A strict-correlation bound on the ground state of two electrons hopping on 9 sites in a row

A finite lattice model has two spin-polarized electrons, at most one per site. The sites are at A 0, B 1, C 2, D 3, E 4, F 5, G 6, H 7, J 8. The softened Coulomb pair energy 240/(r + 2) is rounded to w = 80, 60, 48, 40, 34, 30, 27, 24 at distances r = 1, 2, 3, 4, 5, 6, 7, 8. With n_i counting the particles on site i, the Hamiltonian is Ĥ = T + W, where W is the total repulsion and T hops with amplitude −t = −20 along the bonds AB, BC, CD, DE, EF, FG, GH, HJ. E₀ is its lowest eigenvalue.

Bounds are rounded outwards (lower ones down, upper ones up). Gaps come from the printed numbers.

The pair energies are
   B  C  D  E  F  G  H  J
A 80 60 48 40 34 30 27 24
B    80 60 48 40 34 30 27
C       80 60 48 40 34 30
D          80 60 48 40 34
E             80 60 48 40
F                80 60 48
G                   80 60
H                      80

Upper bounds. Without hopping, the best configuration (list of occupied sites) is AJ, with repulsion 24, so E₀ ≤ 24. A trial vector from diagonalizing 36 states gives E₀ ≤ −32.571, with ⟨n⟩ = A 0.21, B 0.40, C 0.27, D 0.10, E 0.04, F 0.10, G 0.27, H 0.40, J 0.21. Gaps are relative to the 56.571 that hopping gains.

Lower bounds. For any potential u, Ĥ = (T + Σ u_i n_i) + (W − Σ u_i n_i). The first part describes free fermions, and is at least the sum of its lowest filled levels, which are rounded down here. The second is classical, and is at least its minimum over the 36 configurations.
1. Take u = 0. The filled levels sum to −38.043 − 32.361 = −70.404. The classical minimum is 24, at AJ. So E₀ ≥ −46.404 (gap 24%).
2. Take the mean field of the trial occupations, Σ_{j≠i} w_ij ⟨n_j⟩, rounded and shifted: u = (5, 0, 14, 24, 27, 24, 14, 0, 5). The filled levels sum to −26.440 − 25.683 = −52.123. The classical minimum is 34 − 29 = 5, at AF (tied with DJ). So E₀ ≥ −47.123 (gap 26%).
3. Maximize over u, which is Kohn–Sham theory with the strictly correlated functional, and round: u = (0, 4, 8, 12, 18, 12, 8, 4, 0). The filled levels sum to −29.145 − 26.992 = −56.137. The classical minimum is 40 − 18 = 22, at AE (tied with AF, AG, BG, BH, CH, CJ, DJ and EJ). So E₀ ≥ −34.137 (gap 2.8%).

Before u is rounded, mixtures of the free ground states and of the classical minima share one density, A 0.19, B 0.36, C 0.28, D 0.13, E 0.07, F 0.13, G 0.28, H 0.36, J 0.19 (uncertified; rounding makes them total 1.99). The determinant of the filled levels is itself a trial state, with energy at most −31.8. The gap of 1.566 has two sources: the trial vector lies 0.377 above step 3's sum of levels and 1.189 above its classical minimum. Eight of the vector's likeliest configurations are
configuration | repulsion W | Σu | W − Σu above its minimum | probability
BH | 30 | 8 | 0 | 0.156
BG | 34 | 12 | 0 | 0.112
CH | 34 | 12 | 0 | 0.112
AH | 27 | 4 | 1 | 0.080
BJ | 27 | 4 | 1 | 0.080
CG | 40 | 16 | 2 | 0.072
AG | 30 | 8 | 0 | 0.062
CJ | 30 | 8 | 0 | 0.062

Changing the hopping, with u optimized anew and each gap relative to that hopping's gain:
t | E₀ ≥, with u = 0 | E₀ ≥, best u | E₀ ≤ | gap
2 | 16.9 | 21.7393 | 21.7501 | 0.48%
5 | 6.3 | 14.232 | 14.432 | 2.1%
15 | −28.9 | −17.32 | −16.17 | 2.9%
20 | −46.5 | −34.137 | −32.571 | 2.8%
50 | −152.1 | −137.54 | −135.00 | 1.6%
200 | −680.1 | −664.18 | −660.75 | 0.50%